Ground-state bootstrap of coupled anharmonic modes

On the whole of ℝ², with ħ = 1, H = ½(p_x² + p_y²) + V and
  V = −0.5x² + x⁴ + y² + 0.5y⁴ − 2xy².
Bound the ground energy E₀ on both sides.

Bounds, including derived ones, are rounded outwards (lower ones down, upper ones up). Widths, growth factors and percentages come from the printed numbers, and keep two significant digits.

The ground state is invariant under y → −y. The partial derivatives of V are
  V_x = 4x³ − 2y² − x
  V_y = 2y³ − 4xy + 2y
Stationarity, ⟨[H, O]⟩ = 0, gives
  O = xp_x: ⟨p_x²⟩ = 4⟨x⁴⟩ − 2⟨xy²⟩ − ⟨x²⟩
  O = yp_y: ⟨p_y²⟩ = 2⟨y⁴⟩ − 4⟨xy²⟩ + 2⟨y²⟩
  O = p_x: 4⟨x³⟩ − 2⟨y²⟩ − ⟨x⟩ = 0
So E₀ = ⟨ε⟩, with ε = 3x⁴ + 1.5y⁴ − 5xy² − x² + 2y².

Every state has ⟨O†O⟩ ≥ 0, and the ground state also has ⟨O†[H, O]⟩ ≥ 0, as O cannot lower its energy. For O = ∂_x + W, with a polynomial W, these are ⟨P⟩ ≥ 0 and ⟨N⟩ ≥ 0, where
  P = xV_x + W² − W_x, N = ½V_xx − 2WV_x + 0.5|∇W|², and likewise in the other variables.

From below:
  O = ∂_x − 0.1 + 0.9x + 0.6x² − 0.9y²: P₁ = 4.36x⁴ − 1.08x²y² + 0.81y⁴ + 1.08x³ − 3.62xy² − 0.31x² + 0.18y² − 1.38x − 0.89
  O = ∂_y + 1.5y − 0.6xy: P₂ = 0.36x²y² + 2y⁴ − 5.8xy² + 4.25y² + 0.6x − 1.5
  ε − 0.5P₁ − 0.5P₂ = 0.82x⁴ + 0.36x²y² + 0.095y⁴ − 0.54x³ − 0.29xy² − 0.845x² − 0.215y² + 0.39x + 1.195
This equals 0.87 + Σ vᵀGv, where the positive pivots of G's Gaussian elimination show that it is a sum of squares:
  v = (y², x², x, 1), G = [0.095, 0.14955, −0.1046, −0.12575; 0.14955, 0.82, −0.27, −0.493; −0.1046, −0.27, 0.141, 0.195; −0.12575, −0.493, 0.195, 0.325], pivots ≈ 0.095, 0.58, 0.0068, 0.0080
  v = (xy, y), G = [0.0609, −0.0404; −0.0404, 0.0365], pivots ≈ 0.061, 0.0097
Hence E₀ ≥ 0.87.

From above:
  O = ∂_x + 3.5x: N₃ = −28x⁴ + 14xy² + 13x² + 5.625
  O = ∂_y + 2.6y: N₄ = −10.4y⁴ + 20.8xy² − 7.4y² − 2x + 4.38
  −ε − 0.12N₃ − 0.18N₄ − 0.01V_x = 0.36x⁴ + 0.372y⁴ − 0.04x³ − 0.424xy² − 0.56x² − 0.648y² + 0.37x − 1.4634
This equals −2.14 + vᵀGv:
  v = (y², x², x, 1), G = [0.372, 0, −0.212, −0.324; 0, 0.36, −0.02, −0.35; −0.212, −0.02, 0.14, 0.185; −0.324, −0.35, 0.185, 0.6766], pivots ≈ 0.37, 0.36, 0.018, 0.034
Hence E₀ ≤ 2.14.

Give weight 1 to x and y and weight 2 to each momentum. Both conditions, for all O up to a total weight, and stationarity, for products of two such O, form a semidefinite program in the moments. Its least and greatest ⟨H⟩ bound E₀, and its duals are checked exactly. The width between the bounds is relative to the zero-point energy, E₀ − min V ≈ 1.33.

constraints | free moments | lower | upper | width | seconds
⟨V⟩ with position moments only | 8 | −0.0909 | none | — | 0.02
weight 2, without ⟨O†[H, O]⟩ ≥ 0 | 7 | 0.92 | none | — | 0.02
weight 2 (8 operators) | 10 | 0.92 | 2.03 | 0.83 | 0.04
weight 3 (16 operators) | 20 | 1.228 | 1.337 | 0.082 | 0.1
weight 4 (30 operators) | 30 | 1.241095 | 1.2442 | 0.0023 | 0.3
weight 5 (50 operators) | 48 | 1.24119311 | 1.2411987 | 4.2×10⁻⁶ | 0.9
weight 6 (80 operators) | 65 | 1.24119345 | 1.24119350 | 3.8×10⁻⁸ | 3

Trial states give E₀ ≤ 1.285 (Hartree product) and E₀ ≤ 1.24119347 (44 oscillator states a variable). The bootstrap's upper bound passes the first at weight 4.

With constraints left out at weight 4, each bound's distance from the opposite end of the best interval, [1.24119345, 1.24119347], grows by the factor in brackets:

restriction | lower | upper
momenta appear in no product | 1.215 (×270) | 1.98 (×250)
no product of two momenta | 1.24059 (×6.1) | 1.2457 (×1.5)
⟨O†O⟩ only without momenta | 0.98 (×2700) | 1.47 (×76)
⟨O†[H, O]⟩ ≥ 0 only to weight 3, stationarity kept | 1.2312 (×100) | 1.331 (×30)
no O of weight 4 acts on x | 1.2337 (×76) | 1.291 (×17)

The same constraints bound other means. The further columns are uncertified.

mean of | certified at weight 4 | a loose optimum at weight 2, without ⟨O†[H, O]⟩ ≥ 0 | Hartree product state
x | [0.2641, 0.2682] | 0.16 | 0.26
x² | [0.3901, 0.3934] | 0.56 | 0.37
y² | [0.3403, 0.3427] | 0.40 | 0.31
x²y² | [0.1637, 0.1658] | 0.24 | 0.11
x⁴ | [0.3815, 0.3841] | 0.36 | 0.35
p_x² | [0.8570, 0.8612] | 0.56 | 0.86

O = y + 0.43xy − 0.05y³ has zero mean, ⟨O[H, O]⟩ ≤ 0.6265 and ⟨O²⟩ ≥ 0.4504, so E₁ − E₀ ≤ 1.391 (diagonalization gives 1.377). The variance of x is at least 0.318, so the dipole sum rule makes its polarizability at least 4 × 0.318² ≥ 0.404. A Gaussian with variances 0.29 and 0.29, centred at (0.22, 0), gives E₀ ≤ 1.3203, above the best upper bound by 5.9% of the zero-point energy.